Temple and Schur bounds for Fe₄ as a sulfide-bridged chain

Site 1 is Fe²⁺ (s = 2); sites 2, 3, 4 are Fe³⁺ (s = 5/2). H = Σ J Sᵢ·Sⱼ over 3 bonds (model values, cm⁻¹):
J = 230 on 2–3
J = 200 on 3–4
J = 100 on 1–2
Bound E(S), the lowest energy of total spin S, and find the ground state's spin.

Bounds are rounded outwards (lower ones down, upper ones up), and the squared elements w and the terms of Schur's sum are rounded up. Errors and differences come from the printed numbers.

With S(…) summing spins, H is H₀ = 200 S(2,4)·S₃ plus V = 100 S₁·S₂ + 30 S₂·S₃. If S(2,4) and S(2,3,4) have spins a and b, H₀ has Kambe's levels ε = −100 a(a+1) + 100 b(b+1) − 875. Piece by piece,
  30 S₂·S(1,3) ≥ −30×(5/2)×(9/2 + 1) = −412.5
  70 S₁·S₂ ≥ −70×2×(5/2 + 1) = −490
Pairs in several pieces get their full J: 70 + 30 = 100 on 1–2. So V ≥ −412.5 − 490 = −902.5.

By Weyl, a sector's nth level is at least its nth ε − 902.5; ρ is this bound for n = 2. Its first Kambe state has ⟨H⟩ = η ≥ E, where each bond of V adds J × projection factors × the dot product of the groups it joins. V's squared elements w to other states follow from 6j symbols, and only nonzero ones are listed. Temple gives E ≥ η − Σw/(ρ − η) if η < ρ. The Schur complement gives E ≥ L if L < ρ and Σ w/(ε − 902.5 − L) ≤ η − L.

S = 1/2, 10 multiplets: (a, b) = (5, 5/2) at ε = −3000, (4, 3/2) at −2500, (4, 5/2) at −2000, (3, 3/2) at −1700, …
  η = −3000 + 100×(6/7)×(−7) + 30×(1/2)×(−15) = −3825, and ρ = −3402.5.
  To (4, 3/2) at −2500: w = 100²×11/18 < 6112
  To (4, 5/2) at −2000: w = (4×100 − 5×30)²×11/144 < 4775
  Temple: E ≥ −3825 − 10887/422.5 ≥ −3850.8.
  Schur: L = −3844 works, as 6112/441.5 + 4775/941.5 ≤ 13.85 + 5.08 = 18.93 ≤ 19.

S = 3/2, 17 multiplets: (a, b) = (5, 5/2) at ε = −3000, (4, 3/2) at −2500, (5, 7/2) at −2300, (3, 1/2) at −2000, …
  η = −3000 + 100×(6/7)×(−11/2) + 30×(1/2)×(−15) = −25875/7, between −3696.43 and −3696.42, and ρ = −3402.5.
  To (4, 3/2) at −2500: w = 100²×77/36 < 21389
  To (5, 7/2) at −2300: w = 100²×45/49 < 9184
  To (4, 5/2) at −2000: w = (22×100 − 35×30)²×11/7056 < 2062
  To (4, 7/2) at −1300: w = 100²×5/441 < 113.4
  Temple: E ≥ −3696.43 − 32748.4/293.92 ≥ −3807.9.
  Schur: L = −3772.8 works, as 21389/370.3 + 9184/570.3 + 2062/870.3 + 113.4/1570.3 ≤ 57.77 + 16.11 + 2.37 + 0.08 = 76.33 ≤ 76.37.

S = 5/2, 21 multiplets: (a, b) = (5, 5/2) at ε = −3000, (4, 3/2) at −2500, (5, 7/2) at −2300, (3, 1/2) at −2000, …
  η = −3000 + 100×(6/7)×(−3) + 30×(1/2)×(−15) = −24375/7, between −3482.15 and −3482.14, and ρ = −3402.5.
  To (4, 3/2) at −2500: w = 100²×11/3 < 36667
  To (5, 7/2) at −2300: w = 100²×405/196 < 20664
  To (4, 5/2) at −2000: w = (12×100 − 35×30)²×11/7056 < 35.08
  To (4, 7/2) at −1300: w = 100²×5/196 < 255.2
  Temple: E ≥ −3482.15 − 57621.28/79.64 ≥ −4205.7, worse than Weyl's −3902.5.
  Schur: L = −3666.1 works, as 36667/263.6 + 20664/463.6 + 35.08/763.6 + 255.2/1463.6 ≤ 139.11 + 44.58 + 0.05 + 0.18 = 183.92 ≤ 183.95.

S = 7/2, 22 multiplets: (a, b) = (5, 5/2) at ε = −3000, (4, 3/2) at −2500, (5, 7/2) at −2300, (4, 5/2) at −2000, …
  η = −3000 + 100×(6/7)×(1/2) + 30×(1/2)×(−15) = −22275/7, between −3182.15 and −3182.14, and ρ = −3402.5.
  To (4, 3/2) at −2500: w = 100²×11/3 < 36667
  To (5, 7/2) at −2300: w = 100²×1125/392 < 28699
  To (4, 5/2) at −2000: w = (2×100 + 35×30)²×11/7056 < 2436
  To (4, 7/2) at −1300: w = 100²×125/3528 < 354.4
  Temple fails, as η ≥ ρ.
  Schur: L = −3539.4 works, as 36667/136.9 + 28699/336.9 + 2436/636.9 + 354.4/1336.9 ≤ 267.84 + 85.19 + 3.83 + 0.27 = 357.13 ≤ 357.25.

Diagonalization certifies −3836.9022 ≤ E(1/2) ≤ −3836.9021. Errors from that upper end, relative to η − E ≈ −3825 + 3836.9021 = 11.9021, with Schur and Ritz keeping the lowest Kambe states exactly:
  Weyl: ≥ −3902.5 (551%)
  Temple: ≥ −3850.8 (117%)
  1 state: ≥ −3844 (60%), ≤ −3825 (100%)
  2 states: ≥ −3838.0 (9.2%), ≤ −3833.7 (27%)
  3 states: ≥ −3837.02 (0.99%), ≤ −3836.66 (2.0%)
  5 states: ≥ −3836.9033 (0.010%), ≤ −3836.8993 (0.024%)
Second-order perturbation theory, −3825 − 6112/500 − 4775/1000 ≈ −3842.0, is too low by 43% of η − E.

For other spins Weyl gives E(9/2) ≥ −3902.5 from (5, 5/2), E(11/2) ≥ −3202.5 from (5, 7/2), E(13/2) ≥ −2302.5 from (5, 9/2), and no less for the rest. Schur improves that to E(9/2) ≥ −3262. So S = 1/2 is lowest, by between −3772.8 + 3836.9021 = 64.1021 and −3696.42 + 3836.9022 = 140.4822 cm⁻¹.